Temple's inequality for the Ising model in a tilted field on an open chain of three sites

The bonds ⟨ij⟩ are 1–2, 2–3. With Pauli matrices, H = Σ J ZᵢZⱼ − Σ h Xᵢ − Σ b Zᵢ. Enclose the lowest eigenvalue E₀ for
  (a) J = −3; h = 1; b = 3
  (b) J = −3; h = 1 on site 2 and 4 elsewhere; b = 1

Bounds on energies and overlaps are rounded outwards (lower ones down, upper ones up). Percentages come from the rounded numbers as printed.

(a) No off-diagonal element is positive, so by Perron–Frobenius some ground state is nonnegative and has every symmetry. Up to the site permutation (1 3), the amplitudes (with their weights) are ψ₁ on ↑↑↑ (1), ψ₂ on ↓↑↑ (2), ψ₃ on ↑↓↑ (1), ψ₄ on ↓↓↑ (2), ψ₅ on ↓↑↓ (1), ψ₆ on ↓↓↓ (1). The weight w counts the configurations that share an amplitude. H is symmetric for the squared norm Σ wψ², and ⟨H⟩ = Σ wψ(Hψ)/Σ wψ². On the amplitudes, H acts as
  (Hψ)₁ = −15ψ₁ − 2ψ₂ − ψ₃
  (Hψ)₂ = −ψ₁ − 3ψ₂ − ψ₄ − ψ₅
  (Hψ)₃ = −ψ₁ + 3ψ₃ − 2ψ₄
  (Hψ)₄ = −ψ₂ − ψ₃ + 3ψ₄ − ψ₆
  (Hψ)₅ = −2ψ₂ + 9ψ₅ − ψ₆
  (Hψ)₆ = −2ψ₄ − ψ₅ + 3ψ₆

Delete row and column 1. What is left maps (4, 1, 1, 1, 1) to (−14, 1, −3, 0, 0), so none of its levels is below the smallest entry-by-entry ratio of the second vector to the first (Barta). By interlacing, the second level of these equations is at least β = −7/2. Then ⟨(H − E₀)(H − β)⟩ ≥ 0 gives E₀ ≥ ⟨H⟩ − σ²/(β − ⟨H⟩), for a state of variance σ² with ⟨H⟩ < β (Temple), while E₀ ≤ ⟨H⟩.

ψ = (1, 0, 0, 0, 0, 0) has Hψ = (−15, −1, −1, 0, 0, 0), and
  ⟨ψ|ψ⟩ = 1
  ⟨ψ|Hψ⟩ = −15
  ⟨Hψ|Hψ⟩ = 225 + 2 + 1 = 228
So ⟨H⟩ = −15/1 = −15 and σ² = 228/1 − (15/1)² = 3. In terms of the three sums, Temple's bound is (β⟨ψ|Hψ⟩ − ⟨Hψ|Hψ⟩)/(β⟨ψ|ψ⟩ − ⟨ψ|Hψ⟩), so E₀ ≥ [−(7/2)·(−15) − 228]/[−7/2 + 15] = −351/23 ≥ −15.2609.

ψ = (14, 1, 1, 0, 0, 0) has Hψ = (−213, −17, −11, −2, −2, 0), and
  ⟨ψ|ψ⟩ = 196 + 2 + 1 = 199
  ⟨ψ|Hψ⟩ = −2982 − 34 − 11 = −3027
  ⟨Hψ|Hψ⟩ = 45369 + 578 + 121 + 8 + 4 = 46080
So ⟨H⟩ = −3027/199 ≤ −15.2110 and σ² = 46080/199 − (3027/199)² ≈ 0.1816. Then E₀ ≥ [−(7/2)·(−3027) − 46080]/[−(7/2)·199 + 3027] ≥ −15.2266. This state's squared overlap with the ground state is at least (β − ⟨H⟩)/(β − E₀) (Eckart), and so by the lower bound at least 0.998.

Hence −15.2266 ≤ E₀ ≤ −15.2110, a gap of 7.4% of the trial energy's depth below the best unsymmetrized configuration (at −15). Numerically (uncertified) E₀ ≈ −15.2218, so the upper bound has 69% of the slack.

(b) Now
  (Hψ)₁ = −9ψ₁ − 8ψ₂ − ψ₃
  (Hψ)₂ = −4ψ₁ − ψ₂ − ψ₄ − 4ψ₅
  (Hψ)₃ = −ψ₁ + 5ψ₃ − 8ψ₄
  (Hψ)₄ = −ψ₂ − 4ψ₃ + ψ₄ − 4ψ₆
  (Hψ)₅ = −8ψ₂ + 7ψ₅ − ψ₆
  (Hψ)₆ = −8ψ₄ − ψ₅ − 3ψ₆

Delete row and column 1. What is left maps (1, 2, 3, 1, 5) to (−8, −14, −26, −6, −40), so β = −26/3.

ψ = (4, 2, 0, 0, 1, 0) has Hψ = (−52, −22, −4, −2, −9, −1), and
  ⟨ψ|ψ⟩ = 16 + 8 + 1 = 25
  ⟨ψ|Hψ⟩ = −208 − 88 − 9 = −305
  ⟨Hψ|Hψ⟩ = 2704 + 968 + 16 + 8 + 81 + 1 = 3778
So ⟨H⟩ = −305/25 = −61/5 = −12.2 and σ² = 3778/25 − (305/25)² = 2.28. Then E₀ ≥ [−(26/3)·(−305) − 3778]/[−(26/3)·25 + 305] = −3404/265 ≥ −12.8453.

ψ = (12, 5, 1, 1, 2, 1) has Hψ = (−149, −62, −15, −12, −27, −13), and
  ⟨ψ|ψ⟩ = 144 + 50 + 1 + 2 + 4 + 1 = 202
  ⟨ψ|Hψ⟩ = −1788 − 620 − 15 − 24 − 54 − 13 = −2514
  ⟨Hψ|Hψ⟩ = 22201 + 7688 + 225 + 288 + 729 + 169 = 31300
So ⟨H⟩ = −2514/202 = −1257/101 ≤ −12.4455 and σ² = 31300/202 − (2514/202)² ≈ 0.0589. Then E₀ ≥ [−(26/3)·(−2514) − 31300]/[−(26/3)·202 + 2514] ≥ −12.4612. This state's squared overlap with the ground state is at least 0.995.

Hence −12.4612 ≤ E₀ ≤ −12.4455, a gap of 0.46% of the trial energy's depth below the best unsymmetrized configuration (at −9). Numerically E₀ ≈ −12.4490, so the lower bound has 78% of the slack.